A parabolic quantum dot with Dresselhaus coupling and an exchange field

An electron in the continuum plane has H = ½π² + ½r² + 0.75(σ_xπ_x − σ_yπ_y) − 0.1σ_z, with π = p, Pauli matrices σ and ħ = m = e = 1. Enclose E, the lowest level with J = L_z − σ_z/2 = 3/2.

Bounds, including intermediate ones, are rounded outwards (lower ones down, upper ones up). Relative gaps and percentages come from the printed numbers.

With n₊ and n₋ circular quanta, L_z = n₊ − n₋ and the energy is 1 + n₊ + n₋ − 0.1σ_z. The coupling raises n₊ while turning ↓ to ↑, with the squared element 0.5625(n₊ + 1), and raises n₋ while turning ↑ to ↓, with 0.5625(n₋ + 1). The sector is a chain with energies aᵢ and bonds bᵢ from i to i + 1:
i | n₊, n₋, spin | aᵢ | bᵢ²
0 | 1, 0, ↓ | 2.1 | 1.125
1 | 2, 0, ↑ | 2.9 | 0.5625
2 | 2, 1, ↓ | 4.1 | 1.6875
3 | 3, 1, ↑ | 4.9 | 1.125
4 | 3, 2, ↓ | 6.1 | 2.25
5 | 4, 2, ↑ | 6.9 | 1.6875
6 | 4, 3, ↓ | 8.1 | 2.8125
7 | 5, 3, ↑ | 8.9 | 2.25

Read as a gauge field, the coupling costs 0.5625, and the diamagnetic inequality gives H ≥ 1 − 0.5625 − 0.1 = 0.3375.

Cutting the chain gives upper bounds. For lower bounds, Cauchy–Schwarz trades each bond b of the tail for shifts −w and −b²/w of its two sites. If the tail then stays above ε, there are at most as many levels below ε as negative pivots dᵢ = aᵢ − ε − bᵢ²/dᵢ₊₁.

Keep 3 sites, with w alternating between 0.51 and 0.29 from b₂ on. Site 3 becomes 4.9 − 0.29 − 1.6875/0.51 ≥ 1.301, and site 4 becomes 6.1 − 0.51 − 1.125/0.29 ≥ 1.710. Every two sites these rise by 0.90 and 0.060. At ε = 1.281:
  d₂ = 2.819 − 0.51 ≈ 2.309
  d₁ = 1.619 − 0.5625/2.309 ≈ 1.375388
  d₀ = 0.819 − 1.125/1.375388 ≈ 0.0010
With no negative pivots, E ≥ 1.281. The plain cut at ε = 1.298 has
  d₂ = 2.802
  d₁ = 1.602 − 0.5625/2.802 ≈ 1.40125
  d₀ = 0.802 − 1.125/1.40125 ≈ −0.00085
With one negative pivot, E ≤ 1.298.

Keep 6 sites, with w alternating between 0.29 and 0.39 from b₅ on. Site 6 becomes 8.1 − 0.39 − 1.6875/0.29 ≥ 1.8910344, and site 7 becomes 8.9 − 0.29 − 2.8125/0.39 ≥ 1.3984615. Every two sites these rise by 0.060 and 0.56. At ε = 1.2819381:
  d₅ = 5.6180619 − 0.29 ≈ 5.3281
  d₄ = 4.8180619 − 2.25/5.3281 ≈ 4.39577
  d₃ = 3.6180619 − 1.125/4.39577 ≈ 3.362134
  d₂ = 2.8180619 − 1.6875/3.362134 ≈ 2.31614853
  d₁ = 1.6180619 − 0.5625/2.31614853 ≈ 1.37520183
  d₀ = 0.8180619 − 1.125/1.37520183 ≈ 0.00000016
With no negative pivots, E ≥ 1.2819381. The plain cut at ε = 1.2819453 has
  d₅ = 5.6180547
  d₄ = 4.8180547 − 2.25/5.618055 ≈ 4.4175602
  d₃ = 3.6180547 − 1.125/4.4175602 ≈ 3.36338924
  d₂ = 2.8180547 − 1.6875/3.36338924 ≈ 2.316328649
  d₁ = 1.6180547 − 0.5625/2.316328649 ≈ 1.375213512
  d₀ = 0.8180547 − 1.125/1.375213512 ≈ −0.000000089
With one negative pivot, E ≤ 1.2819453.

In exact arithmetic, with gaps relative to the oscillator energy 1:
sites | first w | lower | upper | relative gap | seconds
1 | 0.84 | 1.25 | 2.11 | 0.86 | 0.03
2 | 0.29 | 1.26 | 1.37 | 0.11 | 0.04
3 | 0.51 | 1.281 | 1.298 | 0.017 | 0.04
4 | 0.29 | 1.2817 | 1.2833 | 0.0016 | 0.04
5 | 0.43 | 1.28193 | 1.28207 | 1.4e-4 | 0.04
6 | 0.29 | 1.2819381 | 1.2819453 | 7.2e-6 | 0.04
8 | 0.29 | 1.281938906 | 1.281938922 | 1.6e-8 | 0.04

The eigenstate's weights on sites 0 to 5 are about 0.5998, 0.3568, 0.0374, 0.0056, 3.2e-4 and 2.5e-5 (uncertified). They give ⟨σ_z⟩ ≈ −0.275. Second-order perturbation theory from site 0 gives 2.1 − 1.125/0.8 ≈ 0.694, which is below the best lower bound by 59% of 1.

The lowest level at six values of J:
J | without the coupling | lower | upper
3/2 | 2.1 | 1.28193 | 1.28194
1/2 | 1.1 | 0.57272 | 0.57273
−1/2 | 0.9 | 0.48247 | 0.48248
−3/2 | 1.9 | 1.21192 | 1.21193
−5/2 | 2.9 | 1.99436 | 1.99437
−7/2 | 3.9 | 2.80694 | 2.80695
Of these, J = −1/2 is the lowest. Any other J has n₊ ≥ 2 or n₋ ≥ 4, so its quanta carry at least 2. Completing squares with a share 0.55 of that energy absorbs the coupling, and leaves at least 1 + 0.45·2 + min(0.1 − 0.5625/0.55, −0.1 − 0.5625/0.55) ≥ 0.777, so J = −1/2 is the ground state.